Stark shift of acryloyl chloride at 2 kV/cm

Treat acryloyl chloride (SMILES C=CC(=O)Cl), with the dihedral O–C–C–C near 0°, as a rigid rotor with principal axes a, b and c, ignoring nuclear spin and any torsion or inversion (whose tunnelling can average away a component of a real dipole). Its calculated dipole (B3LYP/def2-SVPD) is 2.5 D along the a axis and 2.1 D along the b axis. With no angular momentum about the field, a state is a function of the field's direction n = (x, y, z) in the frame (a, b, c). In GHz, with its rounded rotational constants, a coupling of 0.5034 per D·kV/cm and L = −i n×∇ on the unit sphere,

H = 9.1 L_x² + 2.62 L_y² + 2.03 L_z² − 2.52x − 2.11y.

Bound its lowest eigenvalue E, and how well 2 kV/cm orients the dipole. All claims are about this model, not about experiment.

Bounds, including derived ones and any figure marked "at least", are rounded outwards (lower ones down, upper ones up), and the field term's minimum is rounded down. Gaps and percentages come from the printed bounds.

The field term alone gives E ≥ −3.28672. To use the kinetic energy, take Barta's bound E ≥ min Hψ/ψ with ψ = exp(k·n). The linear part of this local energy is (4.65k_x − 2.52)x + (11.13k_y − 2.11)y, when k_z = 0, and the rest is −9.1(n×k)_x² − 2.62(n×k)_y² − 2.03(n×k)_z². Cancelling the linear part, with k ≈ (0.542, 0.19, 0), proves E ≥ −1.097. The better choice k = (0.42, 0.17, 0) has

Hψ/ψ ≈ −0.567x − 0.2179y − 0.0587x² + 0.2899xy − 0.3581y² − 0.7252z².

Add 0.726(x² + y² + z² − 1), which is zero, and complete the squares:

0.6673(x + 0.2172y − 0.4248)² + 0.3364(y − 0.1408)² + 0.000842z² − 0.8531.

Done in exact fractions, this gives E ≥ −0.854.

From above, k = (0.5, 0.18, 0) has |⟨n⟩| = coth 2|k| − 1/(2|k|) = 0.330175, with |k| = 0.531413, and energy (0.330175/0.531413)(2.325·0.5² + 5.565·0.18² − 2.52·0.5 − 2.11·0.18). Hence E ≤ −0.5456.

For a convergent ladder, keep the spherical harmonics up to J, and within the rest replace the field term by its minimum, about −3.28672. That lowers H and leaves only shell J + 1 coupled; higher shells lie above 2.03(J + 2)(J + 3) − 3.28672. At J = 0 the coupled levels solve E = −2.52²/[3(1.363 − E)] − 2.11²/[3(7.843 − E)], the rest of shell 1 lies at 8.433, and the bound is the least of all these.

J | lower | Ritz (upper) | gap/|E| | time
0 | −1.1 | 0 | 201% | 4 ms
1 | −0.552 | −0.535 | 3.1% | 4 ms
2 | −0.548554 | −0.548486 | 0.012% | 5 ms
3 | −0.54854711 | −0.54854701 | 1.8×10⁻⁵% | 6 ms
4 | −0.54854710 | −0.54854709 | 1.8×10⁻⁶% | 8 ms

So the exponentials miss E by 56% from below and 0.54% from above, and the ladder passes them at J = 1 and J = 2. Second-order perturbation theory, −(2.52²/4.65 + 2.11²/11.13)/3 = −0.5886, is too low by at least 0.040. Harmonic libration about the field, with quanta 3.653 and 5.897, gives half their sum less 3.28672, or 1.4883, too high by at least 2.0. Taken alone, the dipole along a gives [−0.42691, −0.42690] and the dipole along b gives [−0.13230, −0.13229]; their sum is too low by at least 0.010.

E is concave in the field, and its slope against the relative field is −√(2.52² + 2.11²)⟨cos⟩, for the angle between dipole and field. At 1.98 and 2.02 kV/cm it is at least −0.538302 and −0.558873, against at most −0.548547 midway. So (−0.538302 + 0.548547)/0.01 ≤ √(2.52² + 2.11²)⟨cos⟩ ≤ (−0.548547 + 0.558873)/0.01, and for acryloyl chloride ⟨cos⟩ lies in [0.3117, 0.3142]. The last Ritz state has ⟨n⟩ = (0.312, 0.115, 0), uncertified, for a dipole along (0.767, 0.642, 0). The next eigenvalue of this H, 4.65 above E without a field, lies in [4.819289, 4.819290] by the last row's matrices, which is 5.36783 to 5.36784 above it.

Gaps and ratios use the printed bounds unless stated. Intermediate decimals and uncertified values are each rounded from full precision, but the libration estimate uses the printed ones. The comparisons with E use the table's best bounds, which are tighter than the worked exponentials'.